Masses 1, 5 and 10 with charges 3, 1 and 3 in a 3D trap, at coupling 0.2

In the 3D continuum (ħ = 1), with no exchange symmetry imposed,
H = p₁²/2 + p₂²/10 + p₃²/20 + 3r₁²/2 + r₂²/2 + 3r₃²/2 + 0.6/r₁₂ + 1.8/r₁₃ + 0.6/r₂₃.
Bound the lowest energy E.

Final and intermediate bounds are rounded outwards (lower ones down, upper ones up), with their coefficients rounded in the safe direction. Gaps come from the printed bounds.

1. No repulsion. Dropping the positive repulsion leaves independent oscillators, so E ≥ (3/2)(√3 + √5/5 + √30/10) ≥ 4.090.

2. Tangents. By convexity in r², g/r ≥ 3g/(2d) − gr²/(2d³):
d = 1.5: 0.6/r₁₂ ≥ 0.6 − 0.178r₁₂²/2
d = 1.3: 1.8/r₁₃ ≥ 2.0769 − 0.820r₁₃²/2
d = 1.2: 0.6/r₂₃ ≥ 0.75 − 0.348r₂₃²/2
The potential is then at least 3.4269 + Σ Kᵢⱼrᵢ·rⱼ/2, with K = [2.002, 0.178, 0.82; 0.178, 0.474, 0.348; 0.82, 0.348, 1.832].

3. A sum of squares. For symmetric B and the mass matrix M, Σ ‖(∇ⱼ + (Br)ⱼ)ψ‖²/(2mⱼ) ≥ 0 says that the kinetic energy plus r·BM⁻¹Br/2 is at least (3/2)Σ Bᵢᵢ/mᵢ. B = [1.4, 0.09, 0.45; 0.09, 1.48, 0.44; 0.45, 0.44, 3.98] leaves
K − BM⁻¹B = [0.02013, 0.00556, 0.00298; 0.00556, 0.00846, 0.00214; 0.00298, 0.00214, 0.00674],
which is diagonally dominant, hence nonnegative. Dropping it, E ≥ 3.4269 + (3/2)(1.4 + 1.48/5 + 3.98/10) ≥ 6.567.

4. A Gaussian trial state. In exp(−r·Cr/20), ⟨pᵢ²⟩ = 0.15Cᵢᵢ, and each Cartesian component has the covariance 5C⁻¹. A component of rᵢⱼ has the variance σ² = 5(C⁻¹ᵢᵢ + C⁻¹ⱼⱼ − 2C⁻¹ᵢⱼ), and ⟨1/rᵢⱼ⟩ = √(2/π)/σ. Take C = [13, 1, 5; 1, 14, 4; 5, 4, 38], whose leading minors are 13, 181, 6360, with C⁻¹ = [516, −18, −66; −18, 469, −47; −66, −47, 181]/6360.
Kinetic energy: 0.075(13 + 14/5 + 38/10) = 1.47
Trap: (15/2)(3·516 + 469 + 3·181)/6360 ≤ 3.0189
Repulsion: √(2544/π)·(0.6/√1021 + 1.8/√829 + 0.6/√744) ≤ 2.9394
So E ≤ 1.47 + 3.0189 + 2.9394 ≤ 7.429.

Result: 6.567 ≤ E ≤ 7.429. The gap is 25.8% of the trial energy's rise above step 1, 3.339.

Second case. With no exchange symmetry imposed,
H = p₁²/2 + p₂²/10 + p₃²/20 + 3r₁²/2 + r₂²/2 + 3r₃²/2 + 1.5/r₁₂ + 4.5/r₁₃ + 1.5/r₂₃.

1. No repulsion. As in the last case.

2. Tangents. By convexity in r², g/r ≥ 3g/(2d) − gr²/(2d³):
d = 1.7: 1.5/r₁₂ ≥ 1.3235 − 0.306r₁₂²/2
d = 1.6: 4.5/r₁₃ ≥ 4.2187 − 1.099r₁₃²/2
d = 1.6: 1.5/r₂₃ ≥ 1.4062 − 0.367r₂₃²/2
The potential is then at least 6.9484 + Σ Kᵢⱼrᵢ·rⱼ/2, with K = [1.595, 0.306, 1.099; 0.306, 0.327, 0.367; 1.099, 0.367, 1.534].

3. A sum of squares. B = [1.23, 0.19, 0.7; 0.19, 1.14, 0.43; 0.7, 0.43, 3.15] leaves
K − BM⁻¹B = [0.02588, −0.00112, 0.00116; −0.00112, 0.01249, 0.00051; 0.00116, 0.00051, 0.01477],
which is diagonally dominant, hence nonnegative. Dropping it, E ≥ 6.9484 + (3/2)(1.23 + 1.14/5 + 3.15/10) ≥ 9.607.

4. A Gaussian trial state. Take C = [12, 2, 8; 2, 10, 5; 8, 5, 28], whose leading minors are 12, 116, 2468, with C⁻¹ = [255, −16, −70; −16, 272, −44; −70, −44, 116]/2468.
Kinetic energy: 0.075(12 + 10/5 + 28/10) = 1.26
Trap: (15/2)(3·255 + 272 + 3·116)/2468 ≤ 4.2089
Repulsion: √(987.2/π)·(1.5/√559 + 4.5/√511 + 1.5/√476) ≤ 5.8723
So E ≤ 1.26 + 4.2089 + 5.8723 ≤ 11.342.

Result: 9.607 ≤ E ≤ 11.342. The gap is 23.9% of the trial energy's rise above step 1, 7.252.

Third case. With no exchange symmetry imposed,
H = p₁²/2 + p₂²/10 + p₃²/20 + 3r₁²/2 + r₂²/2 + 3r₃²/2 + 3/r₁₂ + 9/r₁₃ + 3/r₂₃.

1. No repulsion. Dropping the positive repulsion leaves independent oscillators, so E ≥ (3/2)(√3 + √5/5 + √30/10) ≥ 4.09.

2. Tangents. By convexity in r², g/r ≥ 3g/(2d) − gr²/(2d³):
d = 2: 3/r₁₂ ≥ 2.25 − 0.375r₁₂²/2
d = 2: 9/r₁₃ ≥ 6.75 − 1.125r₁₃²/2
d = 2: 3/r₂₃ ≥ 2.25 − 0.375r₂₃²/2
The potential is then at least 11.25 + Σ Kᵢⱼrᵢ·rⱼ/2, with K = [1.5, 0.375, 1.125; 0.375, 0.25, 0.375; 1.125, 0.375, 1.5].

3. A sum of squares. B = [1.19, 0.25, 0.74; 0.25, 0.91, 0.39; 0.74, 0.39, 3.03] leaves
K − BM⁻¹B = [0.01664, 0.00314, 0.00068; 0.00314, 0.00667, 0.00085; 0.00068, 0.00085, 0.00389],
which is diagonally dominant, hence nonnegative. Dropping it, E ≥ 11.25 + (3/2)(1.19 + 0.91/5 + 3.03/10) ≥ 13.76.

4. A Gaussian trial state. Take C = [11, 3, 9; 3, 7, 5; 9, 5, 22], whose leading minors are 11, 68, 924, with C⁻¹ = [129, −21, −48; −21, 161, −28; −48, −28, 68]/924.
Kinetic energy: 0.075(11 + 7/5 + 22/10) = 1.095
Trap: (15/2)(3·129 + 161 + 3·68)/924 ≤ 6.104
Repulsion: √(369.6/π)·(3/√332 + 9/√293 + 3/√285) ≤ 9.417
So E ≤ 1.095 + 6.104 + 9.417 ≤ 16.62.

Result: 13.76 ≤ E ≤ 16.62. The gap is 22.8% of the trial energy's rise above step 1, 12.53.